A ±J spin glass on the kagome lattice, repeating every 18 sites

The infinite kagome lattice consists of the integer points (x, y) with x and y not both even, with metric R² = x² + xy + y². Spins σ = ±1 have H = −Σ J σσ′, with bonds on the pairs at R² = 1. The couplings have periods (6,0) and (0,4). A cell's sites are a (1,0), b (3,0), c (5,0), d (0,1), e (1,1), f (2,1), g (3,1), h (4,1), i (5,1), j (1,2), k (3,2), l (5,2), m (0,3), n (1,3), o (2,3), p (3,3), q (4,3), r (5,3). Two letters name a bond, which may cross into the next cell. Unless listed, J = 1.

Sample 1: J = −1 on bp, di, fg, fj, gh, il, lq, lr, pq.
Sample 2: J = −1 on ad, ae, ao, bp, bq, ch, ci, fg, jn, kp, lr, no, op, qr.
Sample 3: J = −1 on ae, ao, bp, cm, de, fg, fj, hi, hk, jn, ko, mn, op, qr.
Sample 4: J = −1 on an, ao, bg, ci, cm, di, ej, gh, hk, jn, lr.

Bound each sample's ground-state energy per cell, E₀, over all configurations of the infinite lattice.

Per cell, E = −S + 2W, where S is the sum of the strengths |J|, and W is that sum over the broken (positive) terms. A loop with a negative product of J is frustrated: it must break a bond. If such loops are weighted so that those through each term add to at most its strength, their total weight is at most W. Those tried here repeat no letter, and loops must close in the infinite lattice.

Sample 1 has S = 36. Its shortest candidates have 3 terms (bfg, efj, ghk), and the best weights give W ≥ 3. Breaking bf, ef, gh in every cell would pay for these, but gives adicmn no break. Allowing up to 6 terms (8 candidates) gives 5.
The certificate puts weight 1 on adicmn, aefbpo, bghcrq, dejmrl, hilqpk. So E₀ ≥ −36 + 2·5 = −26.
Setting σ = +1 only on b, c, f, h, i, q, r breaks bg, cm, ef, hk, mr, so W = 5 and E₀ = −26. The shortest loops proved 60% of W. A ground state can break terms with spare strength only at zero density, and here these are fg, fj, gk, jn, ko, no.

Sample 2 has S = 36. Its shortest candidates have 3 terms (bfg, jmn), and the best weights give W ≥ 2. Breaking bf, jm in every cell would pay for these, but gives bghcrq no break. Allowing up to 6 terms (6 candidates) gives 4.
The certificate puts weight 1 on bghcrq, dejmrl, fgkonj, hilqpk. So E₀ ≥ −36 + 2·4 = −28.
Setting σ = +1 only on a, c, m, n, p, r breaks bq, fg, jm, pq, so W = 4 and E₀ = −28. The shortest loops proved 50% of W. Strength is spare on ad, ae, an, ao, bf, bp, ci, cm, di, ef, mn, op.

Sample 3 has S = 36. Its shortest candidates have 3 terms (ano, bfg, bpq, chi, cmr, efj, ghk, lqr), and the best weights give W ≥ 8.
The certificate puts weight 1 on ano, bfg, bpq, chi, cmr, efj, ghk, lqr. So E₀ ≥ −36 + 2·8 = −20.
Setting σ = −1 only on a, c, d, f, i, l, n, o, r breaks ao, bf, bp, ch, ef, hk, lq, mr, so W = 8 and E₀ = −20. Strength is spare on ad, ae, de, di, dl, il, jm, jn, ko, kp, mn, op.

Sample 4 has S = 36. Its shortest candidates have 3 terms (bfg, chi, cmr, dil, efj, jmn, lqr), and the best weights give W ≥ 7.
The certificate puts weight 1 on bfg, chi, cmr, dil, efj, jmn, lqr. So E₀ ≥ −36 + 2·7 = −22.
Setting σ = +1 only on a, d, e, h, i, l breaks bg, ch, cm, di, ef, jn, lq, so W = 7 and E₀ = −22. Strength is spare on ad, ae, an, ao, bp, bq, de, gh, gk, hk, ko, kp, no, op, pq.

All this took 0.3 s, with the cell's loops already listed.